Casimir bounds for a Heisenberg magnet on the infinite Shastry–Sutherland lattice

Site i has spin sᵢ and spin vector Sᵢ (ħ = 1), for which its name also stands. Letters name the sites of a cell, subscripts give the cell's coordinates, and H is the sum of h over all translations. Enclose the ground-state energy per cell, e₀, for
  (a) h = 3a₀₀·b₀₀ + 3c₀₀·d₀₀ + 3a₀₀·c₀₀ + 3b₀₀·d₀₀ + 3a₁₀·b₀₀ + 3c₁₀·d₀₀ + 3a₀₁·c₀₀ + 3b₀₁·d₀₀ + a₀₀·d₀₀ + b₀₁·c₁₀, with all spins 5/2
  (b) h = a₀₀·b₀₀ + c₀₀·d₀₀ + a₀₀·c₀₀ + b₀₀·d₀₀ + a₁₀·b₀₀ + c₁₀·d₀₀ + a₀₁·c₀₀ + b₀₁·d₀₀ + 2a₀₀·d₀₀ + 2b₀₁·c₁₀, with all spins 1/2
  (c) h = a₀₀·b₀₀ + c₀₀·d₀₀ + a₀₀·c₀₀ + b₀₀·d₀₀ + a₁₀·b₀₀ + c₁₀·d₀₀ + a₀₁·c₀₀ + b₀₁·d₀₀ + 3a₀₀·d₀₀ + 3b₀₁·c₁₀, with all spins 3/2

(a) Giving each term its own lowest eigenvalue, e₀ ≥ −455/2. Larger blocks can do better, and the addition of angular momenta solves some of them. Translates of a term count as the same term.

If the spins of two groups of sites add up to p ≥ q, the scalar product of their spin vectors is at least −q(p + 1). Allowing stars (a site with some of its neighbours), write h as the sum of the left sides in
  a₁₁·(c₁₀ + b₀₁ + b₁₁ + c₁₁) ≥ −(5/2)·11 = −55/2
  a₁₁·(c₁₀ + b₀₁ + b₁₁ + c₁₁ + d₁₁) ≥ −(5/2)·(27/2) = −135/4
  b₀₁·(d₀₀ + c₁₀ + a₀₁ + d₀₁ + a₁₁) ≥ −135/4
  c₁₀·(d₀₀ + a₁₀ + d₁₀ + a₁₁) ≥ −55/2
  2d₀₀·(b₀₀ + c₀₀ + c₁₀ + b₀₁) ≥ −2·(5/2)·11 = −55
The shared terms add up: 1 + 1 + 1 = 3 for a₀₁·c₀₀, a₁₀·b₀₀, a₀₀·b₀₀, a₀₀·c₀₀; 1 + 2 = 3 for b₀₁·d₀₀, b₀₀·d₀₀, c₁₀·d₀₀, c₀₀·d₀₀. So e₀ ≥ −355/2 = −177.5.

Over all pairs of a group with total spin S, Σ Sᵢ·Sⱼ = [S(S+1) − Σ sᵢ(sᵢ+1)]/2. Allowing fully connected groups, write h as the sum of the left sides in
  (5/2)a₁₁·(c₁₀ + b₀₁ + b₁₁ + c₁₁) ≥ −(5/2)·(5/2)·11 = −275/4
  (5/2)d₀₀·(b₀₀ + c₀₀ + c₁₀ + b₀₁) ≥ −275/4
  (1/2)[a₀₀·b₀₀ + a₀₀·d₀₀ + b₀₀·d₀₀] ≥ (1/2)(3/4 − 3·(35/4))/2 = −51/8
  (1/2)[a₀₀·c₀₀ + a₀₀·d₀₀ + c₀₀·d₀₀] ≥ −51/8
  (1/2)[c₁₀·b₀₁ + c₁₀·a₁₁ + b₀₁·a₁₁] ≥ −51/8
  (1/2)[d₀₀·c₁₀ + d₀₀·b₀₁ + c₁₀·b₀₁] ≥ −51/8
Here 5/2 + 1/2 = 3 for a₀₁·c₀₀, a₁₀·b₀₀, a₀₀·b₀₀, a₀₀·c₀₀, b₀₀·d₀₀, c₀₀·d₀₀, c₁₀·d₀₀, b₀₁·d₀₀; 1/2 + 1/2 = 1 for a₀₀·d₀₀, b₀₁·c₁₀. So e₀ ≥ −163. Allowing bipartite blocks (two groups with every bond between them) gains nothing.

For an upper bound, take the state, repeated in every cell, with
  a₀₀ᶻ = d₀₀ᶻ = 5/2, b₀₀ᶻ = c₀₀ᶻ = −5/2
A bond between separate factors of the state gives ⟨Sᵢᶻ⟩⟨Sⱼᶻ⟩. This gives ⟨h⟩ = 3·(5/2)·(−5/2) + 3·(−5/2)·(5/2) + 3·(5/2)·(−5/2) + 3·(−5/2)·(5/2) + 3·(−5/2)·(5/2) + 3·(5/2)·(−5/2) + 3·(−5/2)·(5/2) + 3·(5/2)·(−5/2) + (5/2)·(5/2) + (−5/2)·(−5/2) = −275/2 = −137.5.

Hence −163 ≤ e₀ ≤ −137.5, a gap of 19% of the trial energy's depth below the spectrum's mean (at 0).

(b) Term by term, e₀ ≥ −9.

Allowing stars, write h as the sum of the left sides in
  2b₀₁·c₁₀ ≥ −2·(1/2)·(3/2) = −3/2
  a₁₁·(c₁₀ + b₀₁ + b₁₁ + c₁₁ + d₁₁) ≥ −(1/2)·(7/2) = −7/4
  d₀₀·(a₀₀ + b₀₀ + c₀₀ + c₁₀ + b₀₁) ≥ −7/4
Here 1 + 1 = 2 for a₀₀·d₀₀. So e₀ ≥ −5.

Allowing fully connected groups, write h as the sum of the left sides in
  a₀₀·b₀₀ + a₀₀·d₀₀ + b₀₀·d₀₀ ≥ (3/4 − 3·(3/4))/2 = −3/4
  a₀₀·c₀₀ + a₀₀·d₀₀ + c₀₀·d₀₀ ≥ −3/4
  c₁₀·b₀₁ + c₁₀·a₁₁ + b₀₁·a₁₁ ≥ −3/4
  d₀₀·c₁₀ + d₀₀·b₀₁ + c₁₀·b₀₁ ≥ −3/4
Here 1 + 1 = 2 for a₀₀·d₀₀, b₀₁·c₁₀. So e₀ ≥ −3.

For an upper bound, take the state, repeated in every cell, with
  the singlets a₀₀·d₀₀ = c₁₀·b₀₁ = −3/4
This gives ⟨h⟩ = 2·(−3/4) + 2·(−3/4) = −3. The bounds meet, so e₀ = −3.

(c) Term by term, e₀ ≥ −105/2.

Allowing stars, write h as the sum of the left sides in
  a₀₀·d₀₀ ≥ −(3/2)·(5/2) = −15/4
  3b₀₁·c₁₀ ≥ −3·(3/2)·(5/2) = −45/4
  a₁₁·(c₁₀ + b₀₁ + b₁₁ + c₁₁ + d₁₁) ≥ −(3/2)·(17/2) = −51/4
  d₀₀·(a₀₀ + b₀₀ + c₀₀ + c₁₀ + b₀₁) ≥ −51/4
Here 1 + 1 + 1 = 3 for a₀₀·d₀₀. So e₀ ≥ −81/2 = −40.5.

Allowing fully connected groups, write h as the sum of the left sides in
  a₀₀·d₀₀ ≥ −15/4
  b₀₁·c₁₀ ≥ −15/4
  a₀₀·b₀₀ + a₀₀·d₀₀ + b₀₀·d₀₀ ≥ (3/4 − 3·(15/4))/2 = −21/4
  a₀₀·c₀₀ + a₀₀·d₀₀ + c₀₀·d₀₀ ≥ −21/4
  c₁₀·b₀₁ + c₁₀·a₁₁ + b₀₁·a₁₁ ≥ −21/4
  d₀₀·c₁₀ + d₀₀·b₀₁ + c₁₀·b₀₁ ≥ −21/4
Here 1 + 1 + 1 = 3 for a₀₀·d₀₀, b₀₁·c₁₀. So e₀ ≥ −57/2 = −28.5. Allowing bipartite blocks gains nothing.

For an upper bound, take the state, repeated in every cell, with
  the singlets a₀₀·d₀₀ = c₁₀·b₀₁ = −15/4
This gives ⟨h⟩ = 3·(−15/4) + 3·(−15/4) = −45/2 = −22.5.

Hence −28.5 ≤ e₀ ≤ −22.5, a gap of 27% of the trial energy's depth below the spectrum's mean (at 0).